Bounds on ground-state correlations in the Hubbard model on the square lattice of columnar dimers at n = 1

Spin-½ electrons move on an infinite two-dimensional lattice with sites A and B in each cell. Each cell's bonds, with the far end's cell offset in brackets, are of three types:
  α (dimers): A–B, with t = 1
  β (between dimers): B–A(1,0), with t = 0.3
  γ (between dimers): A–A(0,1), B–B(0,1), with t = 0.3
Each site has four bonds.

  H = −Σ_bonds t T_ij + Σ_sites (U/2) q_i²,

with T_ij = Σ_σ (c†_iσ c_jσ + h.c.) and q_i = n_i − 1. Here U = 12. There is n = 1 electron per site, and e is the ground-state energy per site. What can be proved about ⟨q(A00)²⟩ and ⟨S(A00)·S(B00)⟩, with S_i the spin at i, and about other local means, in any ground state averaged over the translations and point symmetries of H? Sites are named by position, so B10 is site B of cell (1,0).

Bounds and proved ranges are rounded outwards (lower ends down, upper ends up). Percentages and ratios come from the printed numbers.

Averaging also over spin rotations and the particle–hole symmetry changes none of the means bounded here. The state's expectation values (moments) have the given density, and obey four more kinds of constraint. Minimizing and maximizing a mean over all symmetric moments that do so is a semidefinite program, whose dual certifies the range.

Positivity: ⟨O†O⟩ ≥ 0 for every O on one bond, and for all linear combinations of the following. Operators are taken from windows: those of radius 0 to 2, counted in bonds, around the sites B00 A10 hold 2, 8 and 18 sites. The largest supplies c_i; b_i. That of radius 1 supplies S_i; {n_i, n_i²}; c_i c_i; c†_i c_j; c_i c_j; q_i c_j; S_i c_j; c†_i c_j c_j. Here a pair i, j is a bond; b_iσ = (2n_i,−σ − 1)c_iσ. Adjoints and all spin components are included. Positivity is also imposed for all O on the sites A00 B00 B01 A10. These involve 816 moments and give e ≥ −0.17631.

Energy: a ground state lies below every trial state. Uncorrelated sites, filled at random so as to minimize just the on-site terms, have energy 0. A Hartree–Fock state in a doubled cell (local spins up to 0.49, hardly any net spin) gives e ≤ −0.10526. Separate strips holding 5/6 of the bonds, in matrix-product states of bond dimension 120, give e ≤ −0.17076. So the moments' energy is held below −0.17076.

Stationarity: ⟨[H, O]⟩ = 0 for every number-conserving O. A search among O of low degree gave twelve independent equations with no new moments, raising the bound to −0.17605. Of three simple examples, the two most violated without stationarity follow. We write P_ij = c†_i↑ c†_i↓ c_j↓ c_j↑ + h.c., X_ij = Σ_σ (c†_iσ c_jσ + h.c.)(n_i,−σ − ½), Y_ij = Σ_σ (c†_iσ c_jσ + h.c.)(n_i,−σ − n_j,−σ)², S_ij = ½ c†_i σ c_j + h.c. (σ being the Pauli matrices) and R_kij = c†_k↑ c†_k↓ (c_i↓ c_j↑ + c_j↓ c_i↑) + h.c.
O = Σ_σ (n_i,−σ − ½) c†_iσ c_jσ − h.c., with i = B00, j = A00, gives after merging equivalent terms
  −1 + 2⟨q(A00)²⟩ − ⟨q(A00) q(B00)⟩ + 4⟨S(A00)·S(B00)⟩ + 2⟨P(A00,B00)⟩ + 6⟨Y(A00,B00)⟩ + 0.6⟨X(A00,B01)⟩ + 0.3⟨X(A00,A10)⟩ − 0.3⟨q(B00) T(A00,B01)⟩ + 1.2⟨S(B00)·S(A00,B01)⟩ + 0.6⟨R(B00,A00,B01)⟩ − 0.15⟨q(B00) T(A00,A10)⟩ + 0.6⟨S(B00)·S(A00,A10)⟩ + 0.3⟨R(B00,A00,A10)⟩ = 0.
Without stationarity, the moments found at the lowest and highest ⟨q(A00)²⟩ make it −0.71 and 0.69.
O = Σ_σ (n_i,−σ − ½) c†_iσ c_jσ − h.c., with i = A10, j = B00, gives after merging equivalent terms
  −0.3 + 0.6⟨q(A00)²⟩ + ⟨X(A10,A00)⟩ − 0.3⟨q(B00) q(A10)⟩ + 1.2⟨S(B00)·S(A10)⟩ + 0.6⟨P(B00,A10)⟩ + 6⟨Y(B00,A10)⟩ + 0.6⟨X(B00,A11)⟩ − 0.5⟨q(A10) T(B00,B10)⟩ + 2⟨S(A10)·S(B00,B10)⟩ + ⟨R(A10,B00,B10)⟩ − 0.3⟨q(A10) T(B00,A11)⟩ + 1.2⟨S(A10)·S(B00,A11)⟩ + 0.6⟨R(A10,B00,A11)⟩ = 0.
Without stationarity, the moments found at the lowest and highest ⟨q(A00)²⟩ make it −0.09 and 0.07.

Stability: the state is a ground state of H − μN for some chemical potential μ, so ⟨O†[H − μN, O]⟩ ≥ 0. This is imposed for linear combinations of one-site operators from the window of radius 1. Particle–hole symmetry allows μ = 0, so they may add or remove particles. For Hermitian O it is the sum rule ⟨[O, [H, O]]⟩ ≥ 0:
  O = q(A10) gives ⟨T(A10,B10)⟩ + 0.6⟨T(A10,A11)⟩ + 0.3⟨T(B00,A10)⟩ ≥ 0.

The table has the proved ranges as constraints are added, and then as some are weakened again.
constraints | ⟨q(A00)²⟩ | ⟨S(A00)·S(B00)⟩ | seconds
single bonds and energy | 0.0023 to 0.2433 | −0.749 to 0.228 | <0.1
positivity and energy | 0.0190 to 0.0386 | −0.734 to −0.625 | 5
+ stationarity | 0.0263 to 0.0296 | −0.730 to −0.627 | 4
+ stability | 0.0263 to 0.0296 | −0.730 to −0.627 | 5
all four, with the mean-field ceiling −0.10526 | 0.0154 to 0.0407 | −0.730 to −0.157 | 5
no energy ceiling | 0.0000 to 0.0409 | −0.730 to 0.250 | 5
no energy ceiling and no stability | 0.0000 to 1.0000 | −0.730 to 0.250 | 3
For ⟨q(A00)²⟩, stationarity narrows the range by 83%. With no ceiling it is 12 times as wide, and there stability cuts 96% of the range. For ⟨S(A00)·S(B00)⟩, stationarity narrows the range by 5.5%. With no ceiling it is 9.5 times as wide.

With all constraints, the proved ranges are these, beside uncertified values.
mean | bonds apart | proved range | best trial state | mean field
⟨q(A00)²⟩ | 0 | 0.0263 to 0.0296 | 0.0269 | 0.0174
⟨T(B00,A10)⟩ | 1 | 0.022 to 0.123 | 0.054 | 0.098
⟨T(A00,B00)⟩ | 1 | 0.571 to 0.632 | 0.628 | 0.331
⟨T(B00,B01)⟩ | 1 | 0.027 to 0.116 | 0.033 | 0.097
⟨S(A00)·S(B00)⟩ | 1 | −0.730 to −0.627 | −0.726 | −0.252
⟨S(B00)·S(A10)⟩ | 1 | −0.257 to 0.132 | −0.017 | −0.242
⟨S(B00)·S(B01)⟩ | 1 | −0.228 to 0.084 | −0.022 | −0.242
⟨S(B00)·S(A11)⟩ | 2 | −0.467 to 0.244 | 0.002 | 0.241
⟨S(B00)·S(B02)⟩ | 2 | −0.730 to 0.250 | 0.001 | 0.241
⟨S(A00)·S(A10)⟩ | 2 | −0.170 to 0.183 | 0.016 | 0.241
⟨q(B00) q(A10)⟩ | 1 | −0.0032 to 0.0012 | −0.0006 | −0.0012
⟨q(A00) q(B00)⟩ | 1 | −0.0268 to −0.0225 | −0.0254 | −0.0137
⟨q(B00) q(B01)⟩ | 1 | −0.0041 to 0.0023 | −0.0004 | −0.0012
⟨q(B00) q(A11)⟩ | 2 | −0.006 to 0.006 | 0.000 | 0.000
⟨P(B00,A10)⟩ | 1 | −0.0011 to 0.0031 | 0.0006 | 0.0012
⟨P(A00,B00)⟩ | 1 | 0.0227 to 0.0265 | 0.0254 | 0.0137

The sign of the spin correlation is antiferromagnetic for ⟨S(A00)·S(B00)⟩, and left open for ⟨S(B00)·S(A10)⟩, ⟨S(B00)·S(B01)⟩, ⟨S(B00)·S(A11)⟩, ⟨S(B00)·S(B02)⟩ and ⟨S(A00)·S(A10)⟩. The ranges prove, for instance, ⟨T(A00,B00)⟩ > ⟨T(B00,A10)⟩, ⟨T(A00,B00)⟩ > ⟨T(B00,B01)⟩, ⟨S(B00)·S(A10)⟩ > ⟨S(A00)·S(B00)⟩ and ⟨S(B00)·S(B01)⟩ > ⟨S(A00)·S(B00)⟩. They exclude the mean-field value of 7 of these means. The energy itself is known to 3.1% of the 0.17076 gained over the uncorrelated sites: −0.17605 ≤ e ≤ −0.17076.